Quenched free energy of a disordered Widom–Rowlinson chain

Two species share an infinite chain, one particle to a site, and unlike ones may not be neighbours. A step adds a site, with weight u or v for a particle of the first or second species, or w if it is empty. Steps are independently of type A with v = 2 or B with v = 3, equally likely, and u = 1 and w = 1 throughout. Bound γ = lim ⟨ln Z⟩/N = −βf per step.

Bounds are rounded outwards (lower ones down, upper ones up), and the gaps between them come from the printed numbers.

The state is the last site: empty, first or second species. From the old state (row) to the new (column), the transfer matrices are A = [1 1 2; 1 1 0; 1 0 2] and B = [1 1 3; 1 1 0; 1 0 3].

By Jensen, averaging Z itself bounds γ from above: (1/2)A + (1/2)B = [2 2 5; 2 2 0; 2 0 5]/2 has the characteristic polynomial 2λ³ − 9λ² + 5λ + 5 and top eigenvalue (5 + √5)/2 ≈ 3.6180, so γ ≤ 1.2860. Multiplying each type's matrix by some c > 0 only adds ⟨ln c⟩ to γ, but can improve this annealed bound (Morita). Annealing shifts the types' frequencies to 0.436 and 0.564, and c = (9, 7) counters that. It gives [16 16 39; 16 16 0; 16 0 39]/2, with eigenvalue 28.4855, and subtracting (1/2) ln 9 + (1/2) ln 7 leaves γ ≤ 1.2779. Such weights on runs of 2, 3 and 4 steps give 1.2778253, 1.2778249 and 1.2778249. From below, ln Z is convex in the entries' logarithms, so each entry may be replaced by its geometric mean: [1 1 2.4495; 1 1 0; 1 0 2.4495] has eigenvalue 3.5717, and γ ≥ 1.2730.

End the product of matrices with the column e = (2, 1, 2), which doesn't change γ. A step M after the k steps W multiplies Z by a weighted mean of the ratios of WMe's components to We's, whatever came earlier. So the mean logarithms of the least and greatest ratio bound γ.
k = 0: Ae = (7, 3, 6): 3 to 7/2; Be = (9, 3, 8): 3 to 9/2. So ln 3 ≤ γ ≤ (1/2) ln(7/2) + (1/2) ln(9/2), or 1.098 ≤ γ ≤ 1.379.
k = 1: AAe = (22, 10, 19): 22/7 to 10/3; ABe = (28, 12, 25): 4 to 25/6; BAe = (28, 10, 25): 28/9 to 10/3; BBe = (36, 12, 33): 4 to 33/8. So (1/4) ln(22/7) + (1/2) ln 4 + (1/4) ln(28/9) ≤ γ ≤ (1/2) ln(10/3) + (1/4) ln(25/6) + (1/4) ln(33/8), or 1.263 ≤ γ ≤ 1.314.
k = 2: AAAe = (70, 32, 60): 60/19 to 16/5; AABe = (90, 40, 78): 4 to 78/19; ABAe = (88, 38, 78): 78/25 to 19/6; ABBe = (114, 48, 102): 4 to 102/25; BAAe = (89, 32, 79): 79/25 to 16/5; BABe = (115, 40, 103): 4 to 103/25; BBAe = (113, 38, 103): 103/33 to 19/6; BBBe = (147, 48, 135): 4 to 45/11. So 1.265 ≤ γ ≤ 1.285.
k = 3: AAAAe = (222, 102, 190): 19/6 to 51/16; AAABe = (286, 130, 246): 65/16 to 41/10; AABAe = (282, 126, 244): 122/39 to 63/20; AABBe = (366, 162, 318): 81/20 to 53/13; ABAAe = (279, 121, 247): 19/6 to 121/38; ABABe = (361, 155, 321): 155/38 to 107/26; ABBAe = (357, 151, 319): 319/102 to 151/48; ABBBe = (465, 195, 417): 65/16 to 139/34; BAAAe = (282, 102, 250): 250/79 to 51/16; BAABe = (364, 130, 324): 65/16 to 324/79; BABAe = (360, 126, 322): 322/103 to 63/20; BABBe = (468, 162, 420): 81/20 to 420/103; BBAAe = (358, 121, 326): 326/103 to 121/38; BBABe = (464, 155, 424): 155/38 to 424/103; BBBAe = (460, 151, 422): 422/135 to 151/48; BBBBe = (600, 195, 552): 65/16 to 184/45. So 1.2741 ≤ γ ≤ 1.2814.

Gaps are relative to the plain annealed bound's excess over the last row's midpoint, 0.0082.
k | sequences | γ ≥ | γ ≤ | gap | time
3 | 16 | 1.2741 | 1.2814 | 89% | <0.01 s
4 | 32 | 1.2762 | 1.2791 | 35% | <0.01 s
5 | 64 | 1.2772 | 1.2784 | 15% | <0.01 s
6 | 128 | 1.27759 | 1.27801 | 5.1% | <0.01 s
7 | 256 | 1.27773 | 1.27790 | 2.1% | <0.01 s
8 | 512 | 1.277791 | 1.277852 | 0.74% | <0.01 s
10 | 2,048 | 1.2778198 | 1.2778288 | 0.11% | <0.01 s
12 | 8,192 | 1.2778240 | 1.2778254 | 0.017% | 0.04 s
14 | 32,768 | 1.27782468 | 1.27782489 | 0.0026% | 0.2 s

The periodic chain AB = [4 2 9; 2 2 3; 3 1 9] grows at 1.2770 per step, below γ. Long pure stretches, with eigenvalues 3.1701 and 4.0861, give 1.2807, above γ.